Closed walks for free fermions on a graph of six sites and seven bonds

Each site has one fermion mode, and the number of particles is free. Enclose the lowest eigenvalue E₀ of
  (a) H = (c₁†c₂ + c₁†c₃ + c₂†c₄ − c₃†c₅ − c₃†c₆ − c₄†c₅ − c₄†c₆ + h.c.) + c₁†c₁ + c₂†c₂ − c₃†c₃ − c₄†c₄ − c₅†c₅ − c₆†c₆
  (b) H = (c₁†c₂ − 2c₁†c₃ − 2c₂†c₄ − 2c₃†c₅ − 2c₃†c₆ − 2c₄†c₅ − 2c₄†c₆ + h.c.)
  (c) H = (−2c₁†c₂ − 3c₁†c₃ − 3c₂†c₄ − c₃†c₅ − c₃†c₆ − c₄†c₅ − c₄†c₆ + h.c.)

Bounds, including intermediate ones, are rounded outwards (lower ones down, upper ones up). Percentages come from the rounded numbers as printed.

(a) Let T be the one-particle matrix. Filling its negative levels gives E₀ = (tr T − S)/2, with S = tr |T|. S is bounded through the traces of powers of T, which are sums over closed walks. Here tr T = −2. Applied to each site's unit vector, T, T² and T³ give
  site 1 (and 2, in another order): (1, 1, 1, 0, 0, 0), (3, 2, 0, 1, −1, −1), (5, 6, 5, 3, 0, 0)
  site 3 (and 4): (1, 0, −1, 0, −1, −1), (0, 1, 4, 2, 2, 2), (5, 3, −8, −5, −8, −8)
  site 5 (and 6): (0, 0, −1, −1, −1, 0), (−1, −1, 2, 2, 3, 2), (0, 0, −8, −8, −7, −6)
Their squared norms add up to tr T² = 2·3 + 2·4 + 2·3 = 20, tr T⁴ = 2·16 + 2·29 + 2·23 = 136 and tr T⁶ = 2·95 + 2·251 + 2·213 = 1118. By Hölder's inequality, √((tr T²)³/tr T⁴) ≤ S ≤ √(n tr T²) for n sites. That is √(20³/136) ≤ S ≤ √(6·20), or 7.6696 ≤ S ≤ 10.9545.

By the rows' sums of absolute values, every level has a size x between 0 and 4. Sum over the levels a polynomial that is nonnegative there, and whose only odd power is x:
  (2x − 3)²(4 − x)(x + 7) = −4x⁴ + 139x² − 363x + 252, so S ≤ (−4·136 + 139·20 + 252·6)/363 = 3748/363 ≤ 10.3251
  (x² − 4x + 3)²(x² + 8x + 19) = x⁶ − 23x⁴ + 235x² − 384x + 171, so S ≤ (1118 − 23·136 + 235·20 + 171·6)/384 = 929/96 ≤ 9.6771
  x(2x − 5)²(4 − x)(36x² + 324x + 845) = −144x⁶ + 4504x⁴ − 56325x² + 84500x, so S ≥ (144·1118 − 4504·136 + 56325·20)/84500 ≥ 7.9875
Finally, E₀ = (−2 − S)/2.

Hence −5.8386 ≤ E₀ ≤ −4.9937, a gap of 21% of the upper bound's depth below the spectrum's mean (at −1). Numerically (uncertified) E₀ ≈ −5.7185, so the upper bound has 86% of the slack.

(b) Here tr T = 0. Applied to each site's unit vector, T, T² and T³ give
  site 1 (and 2): (0, 1, −2, 0, 0, 0), (5, 0, 0, −2, 4, 4), (0, 9, −26, −16, 4, 4)
  site 3 (and 4): (−2, 0, 0, 0, −2, −2), (0, −2, 12, 8, 0, 0), (−26, −16, 0, 4, −40, −40)
  site 5 (and 6): (0, 0, −2, −2, 0, 0), (4, 4, 0, 0, 8, 8), (4, 4, −40, −40, 0, 0)
So tr T² = 2·5 + 2·12 + 2·8 = 50, tr T⁴ = 2·61 + 2·212 + 2·160 = 866 and tr T⁶ = 2·1045 + 2·4148 + 2·3232 = 16850. By Hölder's inequality, √(50³/866) ≤ S ≤ √(6·50), or 12.0142 ≤ S ≤ 17.3206.

Now x ≤ 6:
  (2x − 5)²(6 − x)(x + 11) = −4x⁴ + 339x² − 1445x + 1650, so S ≤ (−4·866 + 339·50 + 1650·6)/1445 ≤ 16.1841
  (x² − 6x + 7)²(x² + 12x + 43) = x⁶ − 51x⁴ + 1191x² − 3024x + 2107, so S ≤ (16850 − 51·866 + 1191·50 + 2107·6)/3024 ≤ 14.8400
  x(x − 4)²(6 − x)(7x² + 98x + 400) = −7x⁶ + 524x⁴ − 16192x² + 38400x, so S ≥ (7·16850 − 524·866 + 16192·50)/38400 ≥ 12.3376
Finally, E₀ = −S/2.

Hence −7.4200 ≤ E₀ ≤ −6.1688, a gap of 20% of the upper bound's depth below the spectrum's mean (at 0). Numerically E₀ ≈ −6.9499, so the upper bound has 62% of the slack.

(c) Here tr T = 0. Applied to each site's unit vector, T, T² and T³ give
  site 1 (and 2): (0, −2, −3, 0, 0, 0), (13, 0, 0, 6, 3, 3), (0, −44, −45, −6, −6, −6)
  site 3 (and 4): (−3, 0, 0, 0, −1, −1), (0, 6, 11, 2, 0, 0), (−45, −6, 0, −18, −13, −13)
  site 5 (and 6): (0, 0, −1, −1, 0, 0), (3, 3, 0, 0, 2, 2), (−6, −6, −13, −13, 0, 0)
So tr T² = 2·13 + 2·11 + 2·2 = 52, tr T⁴ = 2·223 + 2·161 + 2·26 = 820 and tr T⁶ = 2·4069 + 2·2723 + 2·410 = 14404. By Hölder's inequality, √(52³/820) ≤ S ≤ √(6·52), or 13.0947 ≤ S ≤ 17.6636.

Now x ≤ 5:
  (x − 2)²(5 − x)(x + 9) = −x⁴ + 57x² − 196x + 180, so S ≤ (−820 + 57·52 + 180·6)/196 = 806/49 ≤ 16.4490
  (x² − 6x + 7)²(x² + 12x + 43) = x⁶ − 51x⁴ + 1191x² − 3024x + 2107, so S ≤ (14404 − 51·820 + 1191·52 + 2107·6)/3024 ≤ 15.5946
Finally, E₀ = −S/2.

Hence −7.7973 ≤ E₀ ≤ −6.5473, a gap of 19% of the upper bound's depth below the spectrum's mean (at 0). Numerically E₀ ≈ −7.2368, so the upper bound has 55% of the slack.